Which occupied and virtual blocks of T1 and T2 matter: 8 electrons in 7 orbitals of azete with its C1–C4 bond stretched to 1.90 Å

Azete (C₃H₃N, SMILES C1=CN=C1, with its heavy atoms numbered from the left), with its C1–C4 bond stretched from 1.53 to 1.90 Å. Bond lengths in Å: C1–C2 1.33. We keep 8 electrons in 7 localized RHF/6-31G* orbitals, and freeze the other 20. Filled in the mean field: 1 = σ(C1–C2), 2 = sp(N), 3 = σ(C1–C4), 4 = π(C1–C2). Empty: 5 = π*(C1–C2), 6 = σ*(C1–C4), 7 = σ*(C1–C2).

H = Σ h_pq E_pq + ½ Σ (pq|rs)(E_pq E_rs − δ_qr E_ps), where E_pq = a_p†a_q + b_p†b_q, and a and b annihilate up and down electrons. Our bounds are for this finite model, defined by these rounded integrals, with h_pq = h_qp, (pq|rs) = (qp|rs) = (rs|pq) and all others zero. Repulsion integrals under 10 were replaced by their mean field. All energies are in millihartree.
h11 = −3924, h22 = −2800, h33 = −3036, h44 = −3010, h55 = −2766, h66 = −2646, h77 = −2595, h12 = 49, h13 = −155, h16 = −63, h17 = −46, h23 = 74, h26 = −37, h27 = −30, h36 = −238, h37 = −86, h45 = −45, h67 = −33
(11|11) = 773, (11|22) = 250, (11|33) = 393, (11|44) = 528, (11|55) = 518, (11|66) = 413, (11|77) = 685, (22|22) = 751, (22|33) = 254, (22|44) = 240, (22|55) = 255, (22|66) = 273, (22|77) = 256, (33|33) = 554, (33|44) = 352, (33|55) = 356, (33|66) = 529, (33|77) = 388, (44|44) = 464, (44|55) = 468, (44|66) = 362, (44|77) = 505, (55|55) = 499, (55|66) = 370, (55|77) = 523, (66|66) = 549, (66|77) = 411, (77|77) = 665
(13|13) = 17, (14|14) = 70, (15|15) = 25, (16|16) = 20, (17|17) = 143, (26|26) = 12, (34|34) = 12, (35|35) = 14, (36|36) = 156, (37|37) = 14, (45|45) = 138, (46|46) = 11, (47|47) = 29, (56|56) = 13, (57|57) = 40, (67|67) = 21
(11|26) = 13, (11|27) = 17, (11|36) = 99, (11|37) = 26, (11|67) = 12, (22|17) = −26, (22|26) = −57, (22|27) = −27, (22|36) = −41, (22|45) = −39, (22|67) = 18, (33|13) = 33, (33|16) = 31, (33|17) = 54, (33|26) = 30, (33|37) = 13, (33|45) = 68, (33|67) = 16, (44|26) = 11, (44|27) = 11, (44|36) = 76, (44|37) = 16, (55|26) = 10, (55|27) = 11, (55|36) = 82, (55|37) = 15, (55|45) = −10, (66|13) = 25, (66|16) = 26, (66|17) = 68, (66|26) = 29, (66|45) = 76, (66|67) = 11, (77|26) = 13, (77|27) = 16, (77|36) = 103, (77|37) = 21
(13|16) = 17, (13|17) = 11, (13|37) = 10, (13|45) = 11, (13|67) = 14, (14|34) = 10, (14|35) = 14, (14|57) = 48, (15|47) = 26, (16|37) = 12, (16|67) = 17, (17|36) = 44, (17|45) = 106, (23|36) = 16, (26|45) = 11, (34|35) = 12, (34|46) = 11, (34|56) = 11, (35|46) = 11, (35|56) = 13, (36|45) = 49, (37|67) = 16, (46|56) = 11

We want the energy E of the lowest singlet to within 0.15, using only some blocks of the three-index conditions. A block takes each factor from one class of the mean field's orbitals: occupied (o), {1,2,3,4}; virtual (v), {5,6,7}. The variational 2-RDM (two-electron reduced density matrix) lower bound, or bootstrap, is a semidefinite program. Its unknowns are the one- and two-body moments (expectation values), and it minimizes ⟨H⟩ under conditions that the true state meets. The moments that it finds, the minimizer, need not be those of any state. They can be taken real, and averaged over spin rotations and the changes of orbitals' signs that leave H unchanged. We start with the sum rules ⟨N⟩ = 8, ⟨E_pq N⟩ = 8⟨E_pq⟩ and ⟨S²⟩ = 0, and with ⟨O†O⟩ ≥ 0 for every O that removes two electrons (the P condition), adds two (Q) or moves one (G). At each step we try further conditions, shortlist them, and from that list keep the cheapest that meets the target, or else the cheapest that gains at least half as much as the best. A new block can be a matrix of its own, or share one with other blocks, which adds the entries between them. If it joins the last matrix that we kept, we count only the rise in cost.

For orbital 1, say, α1 = a1†a1, β1 = b1†b1, α1′ = 1 − α1, n1 = E11, m1 = 2 − n1, S1 is its spin, and z1 and d1 project on zero and double occupation. A configuration lists the number of electrons in each orbital. The upper bound comes from a trial state, here the lowest singlet eigenvector, at −15211.325. Its main configurations, with their weights rounded down, are 2222000 92.6%, 2220200 3.0%, 2202020 2.4%, 1221101 0.74%, 2211110 0.45%, 0222002 0.24%. Numbers are computed in floating point unless they are called proved. Proved bounds are rounded outwards. Unproved energies and gains can be off by 1 in their last digit, as we round them so that they add up. Working uses the printed numbers, an expectation value given without working uses the unrounded moments, and a 0 may be a small number rounded.

Step 1. P, Q and G give −15216.475, which leaves a gap of 5.150. We show a few of the moments, rounded, in units of 10⁻⁴. We mostly pick ones that differ a lot from the trial state's, or that a test below depends on.
moment | meaning | trial state | minimizer
z3 | σ(C1–C4) empty | 256 | 291
m3n5 | holes in σ(C1–C4) times electrons in π*(C1–C2) | 100 | 224
m3n6 | holes in σ(C1–C4) times electrons in σ*(C1–C4) | 1088 | 1208
n5n6 | electrons in π*(C1–C2) times electrons in σ*(C1–C4) | 100 | 229
E63² | a pair from σ(C1–C4) to σ*(C1–C4) | −3132 | −3274
E43E65 | electrons from σ(C1–C4) to π(C1–C2) and from π*(C1–C2) to σ*(C1–C4) | −467 | −646
E71E54 | electrons from σ(C1–C2) to σ*(C1–C2) and from π(C1–C2) to π*(C1–C2) | −1528 | −1636
Against the trial state, the minimizer changes the terms of H that move no electrons by +7.44. Among the others, it saves most on moving two electrons from σ(C1–C2) and π(C1–C2) to π*(C1–C2) and σ*(C1–C2) (−2.68), then a pair from σ(C1–C4) to σ*(C1–C4) (−2.21), then a pair from π(C1–C2) to π*(C1–C2) (−1.91).
With K = n5 + n6 + n7 electrons excited, ⟨K(K − 1)⟩/⟨K⟩ would be 1 for double excitations alone. It is 1.09 in the trial state and 1.36 in the minimizer, whose excitations come in larger bunches.

To find the numbered tests, we scan thousands of simple three-index inequalities at the minimizer, and pick a few that it breaks, favouring short ones with a large estimated gain.

Erdahl's T2 condition is ⟨O†O + OO†⟩ ≥ 0 for any sum O of products of a creator followed by two annihilators. The three-body terms cancel.
(1) This tests the amplitude for moving two electrons from σ(C1–C4) and π*(C1–C2) to π(C1–C2) and σ*(C1–C4) with the T2 operators u = b3†a3a6, v = b3†a4a5 and w = b4†a3a5, writing (u,v) for ⟨u†v + vu†⟩.
(u,u) = ⟨α3β3′α6 + α3′β3α6′⟩ = ⟨½ m3 − z3 + ⅔ S3·S6⟩ = ½(622) − 291 + ⅔(−12) = 12
(v,v) = ⟨β3′α4α5 + β3α4′α5′⟩ = ⟨½ m4 − ¼ m3m4 + ¼ m3n5 − ¼ m4n5 + ⅓ S3·S4 + ⅓ S3·S5 + ⅓ S4·S5⟩ = ½(843) − ¼(208) + ¼(224) − ¼(1554) + ⅓(−33) + ⅓(13) + ⅓(−48) ≈ 14.3
(w,w) = ⟨α3β4′α5 + α3′β4α5′⟩ = ⟨½ m3 − ¼ m3m4 − ¼ m3n5 + ¼ m4n5 + ⅓ S3·S4 + ⅓ S3·S5 + ⅓ S4·S5⟩ = ½(622) − ¼(208) − ¼(224) + ¼(1554) + ⅓(−33) + ⅓(13) + ⅓(−48) ≈ 569
(u,v) = ⟨a3†a6†a5a4⟩ = ⟨⅙ E34E65 − ⅙ E64E35⟩ = ⅙(−12) − ⅙(−28) ≈ 2.7
(u,w) = ⟨−a6†b4†b3a5⟩ = ⟨−⅓ E43E65 − ⅙ E63E45⟩ = −⅓(−646) − ⅙(414) ≈ 146
(v,w) = ⟨−a4†b4†b3a3⟩ = ⟨−½ E43²⟩ = −½(59) = −29.5
For O = 4u − v − w, (O,O) = 16(12) + 14.3 + 569 − 8(2.7) − 8(146) + 2(−29.5) ≈ −473, which is impossible. The trial state gives 152.

(2) This tests the amplitude for moving two electrons from σ(C1–C4) and π*(C1–C2) to π(C1–C2) and σ*(C1–C4) with the T2 operators u = E43a6, v = E56a6 and w = E34a6.
(u,u) = ⟨m3 − ½ m3m4 − ½ m3n6 + ½ m4n6 − 2 S3·S4⟩ = 622 − ½(208) − ½(1208) + ½(215) − 2(−33) = 87.5
(v,v) = ⟨½ n5 + d6 − ½ n5n6⟩ = ½(846) + 300 − ½(229) = 608.5
(w,w) = ⟨m4 − ½ m3m4 + ½ m3n6 − ½ m4n6 − 2 S3·S4⟩ = 843 − ½(208) + ½(1208) − ½(215) − 2(−33) = 1301.5
(u,v) = ⟨½ E43E65⟩ = ½(−646) = −323
(u,w) = ⟨E43²⟩ = 59
(v,w) = ⟨½ E34E65⟩ = ½(−12) = −6
For O = 14u + 7v − w, (O,O) = 196(87.5) + 49(608.5) + 1301.5 + 196(−323) − 28(59) − 14(−6) = −16608, which is impossible. The trial state gives 3036.

T1 is like T2, but for products of three annihilators.
A condition's cost is its number of Lagrange multipliers: one for an equation or inequality, and r(r + 1)/2 for each spin block with r rows, which makes 3724 for P, Q and G. Its least eigenvalue is that of its matrix at the current minimizer, in the moments' units, with a row for each distinct product of operators. Its gain is the rise in the bound when we add it and solve again.
condition | cost | least eigenvalue | gain
T1 on ooo | 220 | 9251 | 0.000
T1 on oov | 1347 | −38 | 2.096
T1 on ovv | 744 | −38 | 1.816
T1 on vvv | 37 | 9252 | 0.000
T2 on o†oo | 2380 | −6.6 | 0.042
T2 on o†ov | 5832 | −42 | 1.971
T2 on o†vv | 744 | 9236 | 0.000
T2 on v†oo | 1347 | 9238 | 0.000
T2 on v†ov | 3294 | −41 | 1.981
T2 on v†vv | 423 | −8.5 | 0.048
We keep T1 on ovv, and the gap falls to 3.334.

Step 2.
moment | meaning | trial state | minimizer
d7 | σ*(C1–C2) doubly occupied | 30 | 39
m4 | holes in π(C1–C2) | 768 | 840
m1n7 | holes in σ(C1–C2) times electrons in σ*(C1–C2) | 201 | 234
n6n7 | electrons in σ*(C1–C4) times electrons in σ*(C1–C2) | 22 | 104
E71E54 | electrons from σ(C1–C2) to σ*(C1–C2) and from π(C1–C2) to π*(C1–C2) | −1528 | −1584

(3) This tests the spins and occupations of σ(C1–C2), π*(C1–C2) and σ*(C1–C2) with the T2 operators u = b7†a1a7, v = b5†a1a5 and w = b6†a1a6.
(u,u) = ⟨α1α7β7′ + α1′α7′β7⟩ = ⟨½ n7 − d7 + ⅔ S1·S7⟩ = ½(158) − 39 + ⅔(−46) ≈ 9.3
(v,v) = ⟨α1α5β5′ + α1′α5′β5⟩ = ⟨½ n5 − d5 + ⅔ S1·S5⟩ = ½(836) − 346 + ⅔(22) ≈ 87
(w,w) = ⟨α1α6β6′ + α1′α6′β6⟩ = ⟨½ n6 − d6 + ⅔ S1·S6⟩ = ½(632) − 275 + ⅔(6) = 45
(u,v) = ⟨−a5†b7†b5a7⟩ = ⟨⅔ S5·S7⟩ = ⅔(−45) = −30
(u,w) = ⟨−a6†b7†b6a7⟩ = ⟨⅔ S6·S7⟩ = ⅔(−10) ≈ −6.7
(v,w) = ⟨−a5†b6†b5a6⟩ = ⟨⅔ S5·S6⟩ = ⅔(−46) ≈ −31
For O = 5u + 2v + 2w, (O,O) = 25(9.3) + 4(87) + 4(45) + 20(−30) + 20(−6.7) + 8(−31) = −221.5, which is impossible. The trial state gives 63.

(4) This tests the spins and occupations of σ(C1–C2), π(C1–C2) and σ*(C1–C2) with the T1 operators u = a1b4a7 and v = b1a4a7.
(u,u) = ⟨α1β4α7 + α1′β4′α7′⟩ = ⟨½ n7 + ¼ m1m4 − ¼ m1n7 − ¼ m4n7 − ⅓ S1·S4 + ⅓ S1·S7 − ⅓ S4·S7⟩ = ½(158) + ¼(113) − ¼(234) − ¼(124) − ⅓(−42) + ⅓(−46) − ⅓(26) = 7.75
(v,v) = ⟨β1α4α7 + β1′α4′α7′⟩ = ⟨½ n7 + ¼ m1m4 − ¼ m1n7 − ¼ m4n7 − ⅓ S1·S4 − ⅓ S1·S7 + ⅓ S4·S7⟩ = ½(158) + ¼(113) − ¼(234) − ¼(124) − ⅓(−42) − ⅓(−46) + ⅓(26) ≈ 56
(u,v) = ⟨−a1†b4†b1a4⟩ = ⟨⅔ S1·S4⟩ = ⅔(−42) = −28
For O = 2u + v, (O,O) = 4(7.75) + 56 + 4(−28) = −25, which is impossible. The trial state gives 16.2.

From here on we list a block on its own only if its least eigenvalue is negative, and among the six lowest for single blocks. We try only a few shared matrices: up to five that add a block to the last matrix that we kept and, from step 3, up to two that pair new blocks of the other type, T1 or T2. Where there are more to choose from, we compare their least eigenvalues, and favour low ones. We solve with 12 conditions, and list 7.
condition | cost | least eigenvalue | gain
T1 on oov | 1347 | −20 | 0.864
T2 on o†oo | 2380 | −1.5 | 0.011
T2 on o†ov | 5832 | −16 | 0.628
T2 on v†ov | 3294 | −12 | 0.605
T1 on ovv and ooo in one matrix | 988 | −13 | 0.775
T1 on ovv and oov in one matrix | 3291 | −21 | 1.333
T1 on ovv and vvv in one matrix | 337 | −0.31 | 0.013
We keep T1 on ovv and ooo in one matrix, and the gap falls to 2.559.

Step 3.
moment | meaning | trial state | minimizer
m4 | holes in π(C1–C2) | 768 | 829
z4 | π(C1–C2) empty | 320 | 352
n6n7 | electrons in σ*(C1–C4) times electrons in σ*(C1–C2) | 22 | 83
S4·S7 | spin correlation of π(C1–C2) and σ*(C1–C2) | 19 | 28
E71E54 | electrons from σ(C1–C2) to σ*(C1–C2) and from π(C1–C2) to π*(C1–C2) | −1528 | −1589

(5) This tests the spins and occupations of σ(C1–C2), π(C1–C2) and σ*(C1–C2) with the T1 operators u = a1b4a7, v = a1a4b7 and w = a1b5a6.
(u,u) = ⟨α1β4α7 + α1′β4′α7′⟩ = ⟨½ n7 + ¼ m1m4 − ¼ m1n7 − ¼ m4n7 − ⅓ S1·S4 + ⅓ S1·S7 − ⅓ S4·S7⟩ = 7
(v,v) = ⟨α1α4β7 + α1′α4′β7′⟩ = ⟨½ n7 + ¼ m1m4 − ¼ m1n7 − ¼ m4n7 + ⅓ S1·S4 − ⅓ S1·S7 − ⅓ S4·S7⟩ = 10
(w,w) = ⟨α1β5α6 + α1′β5′α6′⟩ = ⟨½ m1 − ¼ m1n5 − ¼ m1n6 + ¼ n5n6 − ⅓ S1·S5 + ⅓ S1·S6 − ⅓ S5·S6⟩ = 77
(u,v) = ⟨−a4†b7†b4a7⟩ = ⟨⅔ S4·S7⟩ = 18
(u,w) = ⟨a6†b5†b4a7⟩ = ⟨⅓ E54E67 + ⅙ E64E57⟩ = 9
(v,w) = ⟨−a6†b5†b7a4⟩ = ⟨−⅙ E54E67 − ⅓ E64E57⟩ = −6
For O = 6u − 5v − w, (O,O) = 36(7) + 25(10) + 77 − 60(18) − 12(9) + 10(−6) = −669, which is impossible. The trial state gives 287.

(6) This tests the spins and occupations of σ(C1–C2), σ(C1–C4) and π(C1–C2) with the T2 operators u = b3†a1a3, v = b4†a1a4 and w = b7†a1a7.
(u,u) = ⟨α1α3β3′ + α1′α3′β3⟩ = ⟨½ m3 − z3 + ⅔ S1·S3⟩ = ½(597) − 265 + ⅔(−10) ≈ 26.8
(v,v) = ⟨α1α4β4′ + α1′α4′β4⟩ = ⟨½ m4 − z4 + ⅔ S1·S4⟩ = ½(829) − 352 + ⅔(−40) ≈ 36
(w,w) = ⟨α1α7β7′ + α1′α7′β7⟩ = ⟨½ n7 − d7 + ⅔ S1·S7⟩ = ½(156) − 38 + ⅔(−46) ≈ 9.3
(u,v) = ⟨−a3†b4†b3a4⟩ = ⟨⅔ S3·S4⟩ = ⅔(−40) ≈ −26.7
(u,w) = ⟨−a3†b7†b3a7⟩ = ⟨⅔ S3·S7⟩ = ⅔(11) ≈ 7.3
(v,w) = ⟨−a4†b7†b4a7⟩ = ⟨⅔ S4·S7⟩ = ⅔(28) ≈ 18.7
For O = u + v − w, (O,O) = 26.8 + 36 + 9.3 + 2(−26.7) − 2(7.3) − 2(18.7) ≈ −33, which is impossible. The trial state gives 9.7.

We solve with 12 conditions, and list 7.
condition | cost | least eigenvalue | gain
T1 on oov | 1347 | −12 | 0.457
T2 on o†ov | 5832 | −16 | 0.354
T2 on v†ov | 3294 | −15 | 0.502
T1 on ovv, ooo and oov in one matrix | 4323 | −21 | 1.003
T1 on ovv, ooo and vvv in one matrix | 501 | −0.54 | 0.027
T2 on o†ov and v†vv in one matrix | 9279 | −21 | 0.697
T2 on o†oo and v†ov in one matrix | 11146 | −19 | 0.721
We keep T2 on v†ov, and the gap falls to 2.057.

Step 4.
moment | meaning | trial state | minimizer
n5 | electrons in π*(C1–C2) | 768 | 813
m1n7 | holes in σ(C1–C2) times electrons in σ*(C1–C2) | 201 | 220
n6n7 | electrons in σ*(C1–C4) times electrons in σ*(C1–C2) | 22 | 58
E31² | a pair from σ(C1–C2) to σ(C1–C4) | 35 | 61
E71E54 | electrons from σ(C1–C2) to σ*(C1–C2) and from π(C1–C2) to π*(C1–C2) | −1528 | −1587
Against the trial state, the minimizer changes the terms of H that move no electrons by +4.60. Among the others, it saves most on moving two electrons from σ(C1–C2) and π(C1–C2) to π*(C1–C2) and σ*(C1–C2) (−1.25), then two electrons from σ(C1–C4) and π(C1–C2) to π*(C1–C2) and σ*(C1–C4) (−1.15), then a pair from π(C1–C2) to π*(C1–C2) (−0.79).

(7) This tests the amplitude for moving a pair from σ(C1–C2) to σ(C1–C4) with the T1 operators u = a1b1a7, v = a1b4a5 and w = a3b3a7.
(u,u) = ⟨α1β1α7 + α1′β1′α7′⟩ = ⟨½ n7 + z1 − ½ m1n7⟩ = 3
(v,v) = ⟨α1β4α5 + α1′β4′α5′⟩ = ⟨½ n5 + ¼ m1m4 − ¼ m1n5 − ¼ m4n5 − ⅓ S1·S4 + ⅓ S1·S5 − ⅓ S4·S5⟩ = 80
(w,w) = ⟨α3β3α7 + α3′β3′α7′⟩ = ⟨½ n7 + z3 − ½ m3n7⟩ = 319
(u,v) = ⟨a7†b1†b4a5⟩ = ⟨⅓ E14E75 + ⅙ E74E15⟩ = −14
(u,w) = ⟨a3†b3†b1a1⟩ = ⟨½ E31²⟩ = 31
(v,w) = 0
For O = 11u + 2v − w, (O,O) = 121(3) + 4(80) + 319 + 44(−14) − 22(31) − 4(0) = −296, which is impossible. The trial state gives 284.

We solve with 13 conditions, and list 8.
condition | cost | least eigenvalue | gain
T1 on oov | 1347 | −3.9 | 0.062
T2 on o†ov | 5832 | −1.5 | 0.013
T2 on v†ov and o†oo in one matrix | 7852 | −4.3 | 0.219
T2 on v†ov and o†ov in one matrix | 14472 | −15 | 0.448
T2 on v†ov and o†vv in one matrix | 3768 | −1.7 | 0.089
T2 on v†ov and v†oo in one matrix | 5451 | −0.89 | 0.049
T2 on v†ov and v†vv in one matrix | 2691 | −7.6 | 0.085
T1 on oov and vvv in one matrix | 1786 | −5.0 | 0.120
The last addition has cut the gain of T1 on oov from 0.457 to 0.062. We keep T2 on v†ov and o†ov in one matrix, and the gap falls to 1.609.

Step 5.
moment | meaning | trial state | minimizer
m4 | holes in π(C1–C2) | 768 | 796
n5 | electrons in π*(C1–C2) | 768 | 804
n6n7 | electrons in σ*(C1–C4) times electrons in σ*(C1–C2) | 22 | 40
E63E54 | electrons from σ(C1–C4) to σ*(C1–C4) and from π(C1–C2) to π*(C1–C2) | −975 | −1074
E71E54 | electrons from σ(C1–C2) to σ*(C1–C2) and from π(C1–C2) to π*(C1–C2) | −1528 | −1588

We solve with 11 conditions, and list 6.
condition | cost | least eigenvalue | gain
T1 on oov | 1347 | −1.6 | 0.029
T2 on v†ov, o†ov and o†oo in one matrix | 15148 | −4.5 | 0.315
T2 on v†ov, o†ov and o†vv in one matrix | 7800 | −3.3 | 0.164
T2 on v†ov, o†ov and v†oo in one matrix | 10923 | −5.2 | 0.290
T2 on v†ov, o†ov and v†vv in one matrix | 5715 | −3.2 | 0.198
T1 on oov and vvv in one matrix | 1786 | −3.0 | 0.077
We keep T2 on v†ov, o†ov and v†vv in one matrix, and the gap falls to 1.411.

Step 6.
moment | meaning | trial state | minimizer
m4 | holes in π(C1–C2) | 768 | 795
n5 | electrons in π*(C1–C2) | 768 | 799
m4n5 | holes in π(C1–C2) times electrons in π*(C1–C2) | 1397 | 1445
E63E54 | electrons from σ(C1–C4) to σ*(C1–C4) and from π(C1–C2) to π*(C1–C2) | −975 | −1068
E71E54 | electrons from σ(C1–C2) to σ*(C1–C2) and from π(C1–C2) to π*(C1–C2) | −1528 | −1586

We solve with 9 conditions, and list 5.
condition | cost | least eigenvalue | gain
T1 on oov | 1347 | −0.09 | 0.000
T2 on v†ov, o†ov, v†vv and o†oo in one matrix | 17092 | −3.2 | 0.265
T2 on v†ov, o†ov, v†vv and o†vv in one matrix | 8880 | −4.4 | 0.169
T2 on v†ov, o†ov, v†vv and v†oo in one matrix | 12381 | −7.1 | 0.732
T1 on oov and vvv in one matrix | 1786 | −1.2 | 0.019
We keep T2 on v†ov, o†ov, v†vv and v†oo in one matrix, and the gap falls to 0.679.

Step 7.
moment | meaning | trial state | minimizer
m4 | holes in π(C1–C2) | 768 | 783
n5 | electrons in π*(C1–C2) | 768 | 783
n6 | electrons in σ*(C1–C4) | 588 | 598
E63E54 | electrons from σ(C1–C4) to σ*(C1–C4) and from π(C1–C2) to π*(C1–C2) | −975 | −1011
E71E54 | electrons from σ(C1–C2) to σ*(C1–C2) and from π(C1–C2) to π*(C1–C2) | −1528 | −1550
Against the trial state, the minimizer changes the terms of H that move no electrons by +1.50. Among the others, it saves most on moving two electrons from σ(C1–C2) and π(C1–C2) to π*(C1–C2) and σ*(C1–C2) (−0.49), then two electrons from σ(C1–C4) and π(C1–C2) to π*(C1–C2) and σ*(C1–C4) (−0.36), then an electron from π(C1–C2) to π*(C1–C2) (−0.25).

We solve with 7 conditions, and list 3.
condition | cost | least eigenvalue | gain
T2 on v†ov, o†ov, v†vv, v†oo and o†oo in one matrix | 20596 | −3.9 | 0.329
T2 on v†ov, o†ov, v†vv, v†oo and o†vv in one matrix | 10824 | −3.3 | 0.136
T1 on oov and vvv in one matrix | 1786 | 0.69 | 0.000
We keep T2 on v†ov, o†ov, v†vv, v†oo and o†oo in one matrix, and the gap falls to 0.350.

We stop here, at our limit of seven steps.

T2′ extends T2 by letting each of its two squares add its own single annihilators, on any of the same orbitals, to O.
These seven additions cost 58190, and fall short of the target. Leaving out each matrix in turn would lose 0.004 and 2.209. For comparison, P, Q and G would leave 1.442 with all of T1 at a cost of 6958, or 0.207 with all of T2′ at a cost of 74781.

For the conditions that we kept, the Lagrange multipliers write H as a constant plus terms with nonnegative expectation values (a sum-of-squares certificate, too long to print). Rounding them and the trial state, checking in exact arithmetic and rounding the result outwards proves −15211.675 ≤ E ≤ −15211.324.
Evaluating the certificate in the trial state shows where the remaining gap is, rounded so as to add up: 0.008 in Q, 0.055 in G, 0.013 in T1 on ovv and ooo in one matrix and 0.274 in T2 on v†ov, o†ov, v†vv, v†oo and o†oo in one matrix. The other condition has under 0.001.